Delsarte–Yudin bounds for 46 pure states on ℂP³ with the Gaussian core exp(−5r²)

N = 46 pure states of a system with 4 levels act as classical particles. Unit vectors x and y have the distance r = √(1 − |⟨x,y⟩|²). The energy E sums exp(−5r²) over all 1035 pairs, and E₀ is its minimum.

Bounds are rounded outwards (lower ones down, upper ones up). Gaps come from the printed bounds, and shares of the gap are rounded so that they add up.

With t = |⟨x,y⟩|², a pair has f(t) = exp(5t − 5). The zonal polynomials of ℂP³ are P₁ = (4t − 1)/3, P₂ = (15t² − 10t + 1)/6, P₃ = (56t³ − 63t² + 18t − 1)/10, P₄ = (210t⁴ − 336t³ + 168t² − 28t + 1)/15, … By the addition theorem, each structure factor S_k = 1 + (1/23) Σ_pairs P_k(t) is a sum of squares. For h = Σ c_k P_k,
E = 1058 c₀ − 23 h(1) + Σ_pairs (f − h) + 23 Σ_(k≥1) c_k S_k,
so E₀ ≥ 1058 c₀ − 23 h(1) if h ≤ f and c₁, c₂, … ≥ 0.

Where should h touch f? The uniform moments are ⟨t^j⟩ = 1/4, 1/10, 1/20, 1/35, … If S₁ to S_m vanished, a particle's 45 partners would have Σ t^j = 46⟨t^j⟩ − 1 = 21/2, 18/5, 13/10, 11/35, … up to j = m. Rule m, the Gauss or Radau quadrature for these sums, puts w partners at each root t of a polynomial. As f's derivatives are nonnegative, its Hermite interpolant there is an h ≤ f. Each has c_k ≥ 0, and proves E₀ ≥ 23 Σ w f. The last column is the rule's own 1 + Σ w P_(m+1)(t), which no real configuration can make negative. All entries are calculated from the unrounded t and w.
m | polynomial | t (w) | f(t) | lower bound | S_(m+1)
1 | 30t − 7 | 7/30 (45) | 0.02164 | 22.39 | −2.9
2 | t(35t − 12) | 0 (14.38), 12/35 (30.63) | 0.006738, 0.03741 | 28.581 | −0.37
3 | 75t² − 30t + 1 | 0.037 (17.91), 0.363 (27.09) | 0.008095, 0.04144 | 29.156 | 2.2
At m = 4, the rule has a root outside (0, 1). Rule 3 has S₅ = 0.81, S₆ = 0.49, S₇ = 1.4, S₈ = 0.94, S₉ = 0.94, and nothing negative up to k = 16, so by duality those degrees add nothing.

For an explicit h of degree 3, round the nodes to 0.05, 0.05, 0.35, 0.35 (doubled where h is tangent). Calculated unrounded and shown to 6 decimals, f's divided differences are
order 0: 0.008652, 0.008652, 0.038774, 0.038774
order 1: 0.043258, 0.100408, 0.193871
order 2: 0.1905, 0.311542
order 3: 0.403475
h = 0.008652 + 0.043258(t − 0.05) + 0.1905(t − 0.05)² + 0.403475(t − 0.05)²(t − 0.35)
= 0.006612 + 0.039339t + 0.008936t² + 0.403475t³
= 0.037514 + 0.16366 P₁ + 0.185138 P₂ + 0.072049 P₃.
Here f − h = (t − 0.05)²(t − 0.35)² f⁽⁴⁾(ξ)/24 ≥ 0, h(1) = 0.45836 and E₀ ≥ 29.14.

The best of 1000 numerical descents has, numerically, 20 kinds of site, with t from 0 to 0.490. Its verified energy gives 29.156 ≤ E₀ ≤ 29.462. Random positions average 43.49, so the correlation energy (the amount that the upper bound saves) is 14.03. Relative to the correlation energy, the gap is 50% at degree 1, 6.3% at 2 and 2.2% at 3.

Of the remaining gap of 0.306, Σ (f − h) supplies 39.9% (all shares are uncertified, and from unrounded values). Here the trial's pairs are assigned to the relaxed optimum's nearest shell in t:
r | partners, relaxed | partners, trial | share of gap
0.798 | 27.1 | 27.3 | 30.1%
0.981 | 17.9 | 17.7 | 9.8%
The S_k supply 60.1%. Forbidding P_k at degree 3 adds the last column to the relative gap. A 0 means zero within the solvers' tolerance.
k | c_k | relaxed S_k | trial S_k | share of gap | loss
1 | 0.165 | 0 | 3.6×10⁻⁵ | 0.1% | 143%
2 | 0.188 | 0 | 0.0099 | 14.0% | 48%
3 | 0.0728 | 0 | 0.084 | 46.0% | 4.1%

No slack term can exceed the gap, so a ground state has every r ≥ 0.27 (by interval bounds on the last f − h; the trial's least is 0.714) and S₁ ≤ 0.306/(23c₁) ≤ 0.081.